The Neumann gap of a hexomino

A · B C
D E F ·

With ∂ψ/∂n = 0 on the boundary of these 6 unit squares, the continuum −∇² has λ₁ = 0. Bound λ₂. How good are the upper bounds from its area and moments?

Bounds are rounded outwards (lower ones down, upper ones up). Widths and ratios come from the printed bounds.

Let m be the mean of ψ on a square. Over adjacent pairs, Σ(m − m′)² ≤ ∫|∇ψ|², and the variance within the squares is at most ∫|∇ψ|²/π². Adding the variances between and within them gives 1/λ₂ ≤ 1/a + 1/π², where a is the gap of the squares' graph Laplacian.

The graph is a tree. Join every pair of squares by its path. By Cauchy–Schwarz, 6/a is at most the largest total length of the paths through one link.

link | smaller side | sizes | each side's summed distances to it | total length
EF | ADE | 3, 3 | 3, 3 | 3×3 + 3×3 + 3×3 = 27
BF | BC | 2, 4 | 1, 6 | 2×4 + 4×1 + 2×6 = 24
DE | AD | 2, 4 | 1, 6 | 2×4 + 4×1 + 2×6 = 24
AD | A | 1, 5 | 0, 10 | 5 + 10 = 15
BC | C | 1, 5 | 0, 10 | 5 + 10 = 15

So a ≥ 2/9 and λ₂ ≥ 0.217. The Laplacian has the diagonal (1, 2, 1, 2, 2, 2). With 0.267 taken off it, the pivots are 0.733, 1.73, 0.156, 0.369, −0.979, 0.043. Only E's is negative, so a > 0.267 and λ₂ ≥ 0.259. From above, try a bilinear ψ with these corner values:

 23  24 −17 −19 −22
 21  16  −7 −16 −22
 19  12  −2  −9   ·

Summed from A to F, ∫|∇ψ|² = (210 + 484 + 144 + 274 + 2136 + 604)/6 = 642, ∫ψ² = (15972 + 8062 + 14112 + 10540 + 1860 + 2902)/36 = 4454/3 and ∫ψ = −1/4. Without its mean, ψ gives λ₂ ≤ 0.433. On triangles of diameter h, Crouzeix–Raviart elements with Liu's correction, and conforming linear ones, give these lower and upper bounds:

h | edges | lower | upper | width/upper | time
1 | 43 | 0.318 | 0.437 | 27% | 5 ms
1/2 | 158 | 0.344 | 0.391 | 12% | 8 ms
1/4 | 604 | 0.356 | 0.375 | 5.1% | 20 ms
1/8 | 2360 | 0.3618 | 0.3688 | 1.9% | 70 ms (also bounding λ₃ to λ₆)

From the picture's lower left corner, the centroid is (11/6, 1), the variances of x and y are 47/36 and 1/3, and their covariance is 1/6. So 4x + y, less its mean, gives λ₂ ≤ 0.754, which is 2.0 times the table's 0.3688. The disc of equal area (Szegő–Weinberger) gives 1.8412²π/6 ≤ 1.78, or 4.8 times.